Critical couplings of the tail 1/r⁶ − 1/r⁷ outside a hard core in two dimensions, from Birman–Schwinger traces

In the continuum in two dimensions, H = −∇² − g v(r) (ħ = 1, mass ½), with v(r) = 1/r⁶ − 1/r⁷ outside a hard core at r = 1, where the wavefunction vanishes. Bound states with |m| = 1 appear at couplings g₁ < g₂ < …. Bound the first two from the sums Tₙ = Σⱼ gⱼ⁻ⁿ, then repeat for |m| = 2 and for |m| = 3.

Bounds are rounded outwards (lower ones down, upper ones up). Percentages come from the printed numbers.

At zero energy the decaying radial function is f/r, with f″ − f′/r = −g v f and f(∞) = 1. It fits the core when the Jost function D(g) = f(1) vanishes. In f = Σ(−g)ⁿfₙ, with f₀ = 1, the step from v fₙ to fₙ₊₁ turns r^(−p) into r^(2−p)/((p − 2)p). With D = Σ(−g)ⁿdₙ:

v f₀ = 1/r⁶ − 1/r⁷
f₁ = 1/(24r⁴) − 1/(35r⁵)
d₁ = 1/24 − 1/35 = 11/840 ≈ 0.01309524
v f₁ = 1/(24r¹⁰) − 59/(840r¹¹) + 1/(35r¹²)
f₂ = 1/(1920r⁸) − 59/(83160r⁹) + 1/(4200r¹⁰)
d₂ = 1/1920 − 59/83160 + 1/4200 = 47/950400 ≈ 0.00004945286
d₃ ≈ 8.744190×10⁻⁸, d₄ ≈ 8.934600×10⁻¹¹, d₅ ≈ 5.939566×10⁻¹⁴, d₆ ≈ 2.772570×10⁻¹⁷

Decimals are shown rounded, and later steps use unrounded values. D is the determinant Π(1 − g/gⱼ) of a positive kernel, so T₁ = d₁, T₂ = d₁T₁ − 2d₂, and so on by Newton's identities:

T₂ = 121/705600 − 47/475200 = 169/2328480 ≈ 0.00007257954
T₃ = 169/177811200 − 47/72576000 + 107993/411675264000 = 40717/72043171200 ≈ 5.651750×10⁻⁷
T₄ ≈ 7.4011013×10⁻⁹ − 3.5892658×10⁻⁹ + 1.1450725×10⁻⁹ − 3.573840×10⁻¹⁰ ≈ 4.599524×10⁻⁹
T₅ ≈ 3.775580×10⁻¹¹, T₆ ≈ 3.105083×10⁻¹³

Positivity means Tₙ^(−1/n) < g₁ < Tₙ₋₁/Tₙ. By Bonferroni's inequalities, the first zero of D cut off at order n is a lower bound for odd n and an upper one for even n. A validated node count gives 121.525326 < g₁ < 121.525327, and brackets give each printed bound's relative error, from the middle of that interval.

n | Tₙ^(−1/n) | Tₙ₋₁/Tₙ | zero at order n
1 | 76 (37%) | none | 76 (37%)
2 | 117.3 (3.5%) | 181 (49%) | none
3 | 120.94 (0.48%) | 128.5 (5.7%) | 117.9 (3.0%)
4 | 121.428 (0.080%) | 122.9 (1.1%) | 121.88 (0.29%)
5 | 121.507 (0.015%) | 121.83 (0.25%) | 121.505 (0.017%)
6 | 121.5218 (0.0029%) | 121.594 (0.057%) | 121.52616 (0.00069%)

Four traces also define a 2×2 Ritz problem, (T₁ − gT₂)(T₃ − gT₄) = (T₂ − gT₃)², or g² − 1333.358g + 148059.0 = 0. Its roots G₁ ≈ 122.251 and G₂ ≈ 1211.1 give g₁ ≤ 122.26, 1.9 times closer than T₃/T₄, and g₂ ≤ 1212. Taking G₂⁻⁴ ≈ 4.65×10⁻¹³ out of T₄ raises that trace's bound from 121.4288 to g₁ ≥ 121.4318, which removes 3.1% of its error. Taking G₁⁻² ≈ 0.000066911 out of T₂ gives g₂ ≥ 420, which is 19% below the node count's g₂ ≈ 516.66.

For |m| = 2, the divisor is (p − 2)(p + 2):
v f₀ = 1/r⁶ − 1/r⁷
f₁ = 1/(32r⁴) − 1/(45r⁵)
d₁ = 1/32 − 1/45 = 13/1440 ≈ 0.009027778
v f₁ = 1/(32r¹⁰) − 77/(1440r¹¹) + 1/(45r¹²)
f₂ = 1/(3072r⁸) − 77/(168480r⁹) + 1/(6300r¹⁰)
d₂ = 1/3072 − 77/168480 + 1/6300 = 5137/188697600 ≈ 0.00002722345
d₃ ≈ 4.101315×10⁻⁸, d₄ ≈ 3.702476×10⁻¹¹
T₂ = 169/2073600 − 5137/94348800 = 1021/37739520 ≈ 0.00002705387
T₃ = 1021/4180377600 − 5137/20901888000 + 655127567/5324533014528000 ≈ 1.215085×10⁻⁷
T₄ ≈ 1.0969515×10⁻⁹ − 7.364997×10⁻¹⁰ + 3.702576×10⁻¹⁰ − 1.480990×10⁻¹⁰ ≈ 5.826104×10⁻¹⁰
Then g² − 1977.238g + 365934.6 = 0, so 203.55 ≤ g₁ ≤ 206.7 and, from T₂, 523 ≤ g₂ ≤ 1771.

For |m| = 3, the divisor is (p − 2)(p + 4):
v f₀ = 1/r⁶ − 1/r⁷
f₁ = 1/(40r⁴) − 1/(55r⁵)
d₁ = 1/40 − 1/55 = 3/440 ≈ 0.006818182
v f₁ = 1/(40r¹⁰) − 19/(440r¹¹) + 1/(55r¹²)
f₂ = 1/(4480r⁸) − 19/(59400r⁹) + 1/(8800r¹⁰)
d₂ = 1/4480 − 19/59400 + 1/8800 = 113/6652800 ≈ 0.00001698533
d₃ = 1457/65729664000, d₄ ≈ 1.784591×10⁻¹¹
T₂ = 9/193600 − 113/3326400 = 229/18295200 ≈ 0.00001251694
T₃ = 229/2683296000 − 113/975744000 + 1457/21909888000 ≈ 3.603339×10⁻⁸
T₄ ≈ 2.456822×10⁻¹⁰ − 2.126044×10⁻¹⁰ + 1.511356×10⁻¹⁰ − 7.138366×10⁻¹¹ ≈ 1.128297×10⁻¹⁰
Then g² − 2794.795g + 781611.5 = 0, so 306.8 ≤ g₁ ≤ 315.3 and, from T₂, 638 ≤ g₂ ≤ 2480.

In these two cases node counts give g₁ ≈ 203.99 and 308.21, and g₂ ≈ 674.83 and 855.72, so g₂/g₁ goes from 4.25 to 3.31 and 2.78. Bargmann's 1/T₁ now falls short of g₁ by 46% and 52%, and T₂^(−1/2) by 5.8% and 8.3%. Since 315.3 < 420, the first |m| = 3 level binds before the second |m| = 1 level.